Cutting [4]triangulene into fragments: lower bounds in the extended Hubbard model

The molecule is C₃₃H₁₅, with the SMILES [CH]1C=CC2=CC3=C4C5=C6C(=CC7=C8C(=CC9=CC%10=CC=CC(=C3)C%10=C4C9=C86)[CH]C=C7)[CH]C1=C25. Its 33 carbons, numbered in that order, have one π orbital each, and the 42 bonds are 1–2–…–23, 24–25–26–27, 28–29–30, 31–32–33, 1–32, 4–33, 6–23, 7–25, 8–33, 9–27, 10–31, 12–30, 13–27, 14–28, 16–26, 18–24 and 22–24. The Hamiltonian is H = −t Σ hᵢⱼ + U Σ nᵢ↑nᵢ↓ + V Σ (nᵢ − 1)(nⱼ − 1), where hᵢⱼ = Σσ (c†ᵢσ cⱼσ + h.c.) hops along a bond. Here t = 1, U = 4 and V = 1 on the bonds, so energies are in units of t.

We bound E₀, the lowest energy of this finite lattice model with 33 π electrons, using interacting pieces of at most six atoms.

Bounds are rounded outwards (lower ones down, upper ones up). Gaps and percentages come from the printed numbers.

From above, the best determinant found, with Sᶻ = 3/2, gives −23.432 and a matrix-product state of bond dimension 300 gives E₀ ≤ −25.857, with a hopping energy of −40.7. For a lower bound, put xᵢ = nᵢ − 1 and qᵢ = xᵢ²/2. Since Σxᵢ = 0, the on-site terms equal 4Σqᵢ. If H is cut into pieces, E₀ is at least the sum of their lowest eigenvalues, each taken over all electron numbers N and spins S (Anderson's bound).

Start with the bonds. Each term is shared equally among those of the 42 pieces that contain it. Like pieces share a row.

piece | how many | N, S | energy ≥
−h₁₂ + 2(q₁ + q₂) + x₁x₂ | 6 | 2, 0 | −1.5616
−h₁,₃₂ + 2q₁ + (4/3)q₃₂ + x₁x₃₂ | 18 | 2, 0 | −1.6943
−h₄,₃₃ + (4/3)(q₄ + q₃₃) + x₄x₃₃ | 18 | 2, 0 | −1.8403

So E₀ ≥ −6×1.5616 − 18×1.6943 − 18×1.8403 = −72.9924. The pieces' ground states disagree: ⟨q₄⟩ is 0.209 in {3, 4} but 0.229 in {4, 33} (the symmetry-averaged trial state has 0.162). Moving a little of a term to the piece where it contributes the higher energy raises the sum.

The next table tunes the shares, then adds a free-electron piece that spans the whole graph (its minimum is −Σ|one-electron levels|), and then lets overlapping pieces trade terms Sᵢ·Sⱼ, xᵢxⱼ and longer hops that cancel in the sum.

pieces | how many | atoms in each | equal | tuned | free piece | trades | gap/hopping energy | seconds
bonds | 42 | 2 | −73.00 | −72.86 | −44.38 | −44.38 | 46% | 1.8
stars (an atom and its neighbours) | 33 | 3–4 | −39.22 | −32.97 | −32.95 | −32.50 | 16% | 3.4
connected triples | 69 | 3 | −45.73 | −41.19 | −37.19 | −37.07 | 28% | 5.4
hexagons | 10 | 6 | −36.62 | −36.55 | −34.61 | −34.54 | 21% | 10
connected sets of four | 132 | 4 | −45.48 | −32.52 | −32.51 | −31.62 | 14% | 26
bonds with all their neighbours | 42 | 4–6 | −38.48 | −31.36 | −31.36 | −29.67 | 9.4% | 47

For the bonds with all their neighbours, the three steps remove 56%, 0% and 13% of the equal shares' gap. The stars end above the hexagons, although the latter have up to six atoms.

Here is a whole certificate on the bonds with all their neighbours, with the shares from the column “tuned” rounded. Copies are images under the symmetries of H. A piece's slack is its mean in the symmetry-averaged trial state less its bound.

piece | copies | N, S | energy ≥ | slack
−0.45h₁₂ − 0.55h₂₃ − 0.1h₃₄ + 0.6q₁ + 1.9q₂ + 2.15q₃ − 0.1q₄ + 0.05x₁x₂ + 0.55x₂x₃ + 0.45x₃x₄ | 6 | 3, 1/2 or 5, 1/2 | −0.880 | 0.118
−0.3h₁,₃₂ − 0.2(h₃₁,₃₂ + h₃₂,₃₃) + 1.05q₁ + 0.1(q₂ + q₃₁) + 0.95q₃₂ + 0.4x₁x₂ + 0.1(x₁x₃₂ + x₃₁x₃₂ + x₃₂x₃₃) | 6 | 5, 1/2 or 5, 3/2 | −0.525 | 0.087
−0.15(h₁,₃₂ + h₃₁,₃₂) − 0.1(h₄,₃₃ + h₈,₃₃) − 0.25h₃₂,₃₃ + 0.1q₁ + 0.05q₄ + 0.2q₃₁ + 0.95q₃₂ + q₃₃ + 0.15(x₁x₃₂ + x₄x₃₃ + x₈x₃₃) + 0.2(x₃₁x₃₂ + x₃₂x₃₃) | 6 | 5, 1/2 or 7, 1/2 | −0.534 | 0.102
−0.45h₁,₃₂ − 0.05h₁₀,₃₁ − 0.6h₃₁,₃₂ − 0.35h₃₂,₃₃ + 0.1(q₁ + q₃₃) + 1.9q₃₁ + 2.1q₃₂ + 0.3(x₁x₃₂ + x₃₁x₃₂) + 0.45x₁₀x₃₁ + 0.35x₃₂x₃₃ | 6 | 5, 1/2 | −1.115 | 0.177
−0.05h₄₅ − 0.5h₅₆ − 0.3h₆₇ − 0.35h₆,₂₃ + 1.55q₅ + 1.65q₆ + 0.1q₇ + 0.15q₂₃ + 0.4x₄x₅ + 0.25(x₅x₆ + x₆x₇) + 0.2x₆x₂₃ | 6 | 5, 1/2 | −0.922 | 0.183
−0.1(h₄,₃₃ + h₃₂,₃₃) − 0.25(h₇₈ + h₈₉) − 0.4h₈,₃₃ + 0.05(q₄ + q₃₂) + 0.1(q₇ + q₉) + 1.6(q₈ + q₃₃) + 0.2(x₄x₃₃ + x₃₂x₃₃) + 0.25(x₇x₈ + x₈x₉) + 0.3x₈x₃₃ | 3 | 6, 0 | −0.751 | 0.186
−0.1(h₅₆ + h₆,₂₃ + h₇₈ + h₇,₂₅) − 0.2h₆₇ + 0.1(q₅ + q₂₃) + 0.6q₆ + 0.8q₇ + 0.1(x₅x₆ + x₆x₇ + x₆x₂₃ + x₇x₈ + x₇x₂₅) | 3 | 5, 1/2 or 7, 1/2 | −0.447 | 0.091
−0.1h₆₇ − 0.3h₇₈ − 0.15h₇,₂₅ − 0.2(h₈₉ + h₈,₃₃) + 0.05(q₆ + q₉ + q₂₅) + 1.35q₇ + 1.15q₈ + 0.1q₃₃ + 0.2(x₆x₇ + x₇x₂₅ + x₈x₉ + x₈x₃₃) + 0.25x₇x₈ | 6 | 6, 0 | −0.702 | 0.162

So E₀ ≥ −6×0.880 − 6×0.525 − 6×0.534 − 6×1.115 − 6×0.922 − 3×0.751 − 3×0.447 − 6×0.702 = −31.662. The slacks of all copies add up to 5.805, which is this certificate's gap, and 19% of that lies in the piece on {4, 5, 6, 7, 23} and its images. The best entry in the table of all the cuts gives −29.67 ≤ E₀ ≤ −25.857.